C₂¹¹⁺ at a bond length of 0.6, lowest πg state: a two-sided bound from Temple's inequality, and the terms that raise the lower bound

An electron moves around two fixed nuclei on the z axis: A, of charge 6, at z = −0.3, and B, of charge 6, at z = 0.3. Its distances are a from A and b from B. E is the lowest level with angular momentum 1 about the z axis that is odd in z. In atomic units, without the constant Coulomb energy between A and B,
  H = −∇²/2 + V, with V = −6/a − 6/b.
The task is to bound E from both sides, without a basis set. Proved bounds are rounded outwards at each step, starting from unrounded values. The window and the final percentages come from the printed energies, and a number after “at most” is rounded up.

The configurations are |a − b| ≤ 0.6 ≤ a + b. Let c = (a² + b² − 0.36)/(2ab), the cosine of the angle between the directions to A and B. Also z = (a² − b²)/1.2. The lowest state is unique and has no nodes beyond those that its symmetry forces, so it is χ times a function of a and b that is symmetric in a and b, where χ = (x + iy)z. As ∇²χ = 0, ∇²(χf) = χΔf, where Δf = ∇²f + 2∇χ·∇f/χ. Then
  |∇a|² = 1, |∇b|² = 1, ∇a·∇b = c, Δa = 3/(5az) + 6/a, Δb = 6/b − 3/(5bz).

Let E₁ be the next level among states of this form, or the start of their continuum if there is none. On these states (H − E)(H − E₁) ≥ 0, as no level lies between. For a trial state with mean ⟨H⟩ < E₁ and variance σ² = ⟨H²⟩ − ⟨H⟩², that gives
  ⟨H⟩ − σ²/(E₁ − ⟨H⟩) ≤ E ≤ ⟨H⟩ (Temple's inequality).
E₁ may be replaced by a proved lower bound that is still above ⟨H⟩, but not by a variational estimate, which is too high. So first bound E₁ from below.

In every state of this symmetry ⟨1/a⟩ = ⟨1/b⟩, so both nuclei may be put at A. Dropping the condition on parity can then only lower each level. The result is hydrogen-like, with levels −72/n², and among all states with this angular momentum about the axis there is one with n = 2 below those with n = 3. This proves E₁ ≥ −8.

So use E₁ ≥ −8. Now take ψ = χP exp(−S). For any function g,
  H(χg exp(−S)) = χ(Wg + ∇S·∇g − Δg/2) exp(−S), with W = V + ΔS/2 − |∇S|²/2.
The variance is the mean square of Hψ/ψ − ⟨H⟩, the deviation of the local energy. Each round shows how much of it lies in a few regions, but chooses its term by scanning a fixed list of 7 terms for P and 2 for S. A constant in a denominator is tried at two values, and the better is used. Terms are ranked by the lower bound that they give. The best term, one of the next four, the one with the lowest ⟨H⟩ and a few drawn at random are shortlisted and optimized more thoroughly, and the best of them is kept. A large variational calculation, which is no part of the proof, is done first to set the regions and the constants, to measure gains and to judge when to stop.
The tables below are only computed. Those of the shortlists use unrounded values, and leave out near-ties with the best. For each state that is kept, P is optimized again after S is rounded, and ⟨H⟩ and σ² are enclosed by quadrature with rigorous error bounds.

Start with S = 2.2(a + b) and P = 1.
Then ⟨H⟩ ≈ −8.2858 and σ² ≤ 0.536. Temple's correction is at most 0.536/0.285 ≤ 1.89, which proves −10.18 ≤ E ≤ −8.285.

Round 1. The variance in a few regions, which may overlap, is:
  region | probability | share of σ² | mean deviation there
  min(a, b) < 0.3 | 6% | 69% | −1.4
  min(a, b) > 1.2 | 6% | 3% | −0.47
  c < 0.5 | 8% | 52% | −0.2
With S = α(a + b), some shortlisted terms for P have these values of ∇S·∇g − Δg/2:
  g = (a − b)⁴: −18(1 − 5a² + 10ab − 5b²)(a − b)²/(5ab)
  g = a + b: −3/(10az) + 3/(10bz) − 3/a − 3/b + 2α + 2αc
With all the parameters optimized again for each shortlisted term:
  term | its coefficient | ⟨H⟩ | σ² | lower bound
  (a − b)⁴ in S | −0.65 | −8.2907 | 0.319 | −9.39
  1/(0.5 + a) + 1/(0.5 + b) in P | 5.7 | −8.3020 | 0.0496 | −8.466
  (a − b)⁴ in P | 0.70 | −8.2909 | 0.315 | −9.37
  (a − b)² in S | −0.33 | −8.2917 | 0.242 | −9.121
  a + b in P | no gain (meaning under about 1% of what is left to gain)
Keep 1/(0.5 + a) + 1/(0.5 + b) in P. Rounded, S = 1.8(a + b) and P = 1 + 7(1/(0.5 + a) + 1/(0.5 + b)).
Then ⟨H⟩ ≈ −8.3020 and σ² ≤ 0.0497. Temple's correction is at most 0.0497/0.301 ≤ 0.166, which proves −8.468 ≤ E ≤ −8.301.

Round 2. The variance in a few regions, which may overlap, is:
  region | probability | share of σ² | mean deviation there
  min(a, b) < 0.3 | 7% | 36% | −0.04
  min(a, b) > 1.2 | 8% | 10% | 0.23
  c < 0.5 | 7% | 36% | 0.02
With S = α(a + b), some shortlisted terms for P have these values of ∇S·∇g − Δg/2:
  g = 1/(a + b): 3/(10az(a + b)²) − 3/(10bz(a + b)²) + 3/(a(a + b)²) + 3/(b(a + b)²) − 2α(1 + c)/(a + b)² − 2(1 + c)/(a + b)³
With all the parameters optimized again for each shortlisted term:
  term | its coefficient | ⟨H⟩ | σ² | lower bound
  (a − b)² in S | −0.10 | −8.3039 | 0.0394 | −8.434
  1/(a + b) in P | −0.71 | −8.3033 | 0.0316 | −8.408
Keep 1/(a + b) in P, although (a − b)² in S gives a lower ⟨H⟩. Rounded, S = 1.5(a + b) and P = 1 − 1.64(1/(0.5 + a) + 1/(0.5 + b)) − 0.7/(a + b).
Then ⟨H⟩ ≈ −8.3034 and σ² ≤ 0.0320. Temple's correction is at most 0.0320/0.303 ≤ 0.106, which proves −8.410 ≤ E ≤ −8.303.

Round 3. The variance in a few regions, which may overlap, is:
  region | probability | share of σ² | mean deviation there
  min(a, b) < 0.3 | 7% | 48% | 0.11
  min(a, b) > 1.2 | 7% | 10% | 0.14
  c < 0.5 | 7% | 29% | 0.02
With S = α(a + b), some shortlisted terms for P have these values of ∇S·∇g − Δg/2:
  g = (a + b)²: 3a/(5bz) − 3b/(5az) − 14 − 6a/b − 6b/a − 2c + 4αa + 4αb + 4αac + 4αbc
  g = a² + b²: −14 + 2αa + 2αb + 2αac + 2αbc
With all the parameters optimized again for each shortlisted term:
  term | its coefficient | ⟨H⟩ | σ² | lower bound
  (a + b)² in P | −0.0092 | −8.3039589 | 0.0263 | −8.3906
  (a − b)² in S | −0.29 | −8.3052597 | 5.70×10⁻⁵ | −8.305446
  (a − b)⁴ in P | no gain
  a² + b² in P | −0.018 | −8.3040102 | 0.0261 | −8.3899
  1/(2 + a) + 1/(2 + b) in P | −0.98 | −8.3035892 | 0.0225 | −8.3778
  (a − b)⁴ in S | 0.079 | −8.3032658 | 0.0292 | −8.3996
Keep (a − b)² in S. Rounded, S = 2.052(a + b) − 0.293(a − b)² and P = 1 + 0.009(1/(0.5 + a) + 1/(0.5 + b)) + 0.335/(a + b).
Then ⟨H⟩ ≈ −8.3052600 and σ² ≤ 5.77×10⁻⁵. Temple's correction is at most 5.77×10⁻⁵/0.305 ≤ 1.90×10⁻⁴, which proves −8.305450 ≤ E ≤ −8.305259.

Round 4. The variance in a few regions, which may overlap, is:
  region | probability | share of σ² | mean deviation there
  min(a, b) < 0.3 | 7% | 48% | −0.004
  min(a, b) > 1.2 | 7% | 17% | −0.010
  c < 0.5 | 7% | 33% | −0.003
With S = α(a + b) + β(a − b)², some shortlisted terms for P have these values of ∇S·∇g − Δg/2:
  g = (a + b)²: 3a/(5bz) − 3b/(5az) − 14 − 6a/b − 6b/a − 2c + 4αa + 4αb + 4αac + 4αbc
With all the parameters optimized again for each shortlisted term:
  term | its coefficient | ⟨H⟩ | σ² | lower bound
  1/(2 + a) + 1/(2 + b) in P | 0.23 | −8.3052634 | 1.37×10⁻⁵ | −8.305308
  (a + b)² in P | 0.0029 | −8.3052630 | 1.87×10⁻⁵ | −8.305324
Keep 1/(2 + a) + 1/(2 + b) in P. Rounded, S = 2.035(a + b) − 0.294(a − b)² and P = 1 − 0.0046(1/(0.5 + a) + 1/(0.5 + b)) + 0.395/(a + b) + 0.226(1/(2 + a) + 1/(2 + b)).
Then ⟨H⟩ ≈ −8.30526340 and σ² ≤ 1.38×10⁻⁵. Temple's correction is at most 1.38×10⁻⁵/0.305 ≤ 4.53×10⁻⁵, which proves −8.3053087 ≤ E ≤ −8.3052633.
In one more round, the computed lower bound comes within the search's tolerance of the large calculation's E, and the search stops without proving it.

The window is 4.5×10⁻⁵ wide, at most 5.5×10⁻⁶ of the binding energy below the continuum for this symmetry at 0. The large variational calculation gives E ≈ −8.3052637 and E₁ ≤ −4.55 (computed). So 99% of the window lies below E, and a better bound on E₁ could cut Temple's correction by at most 92%.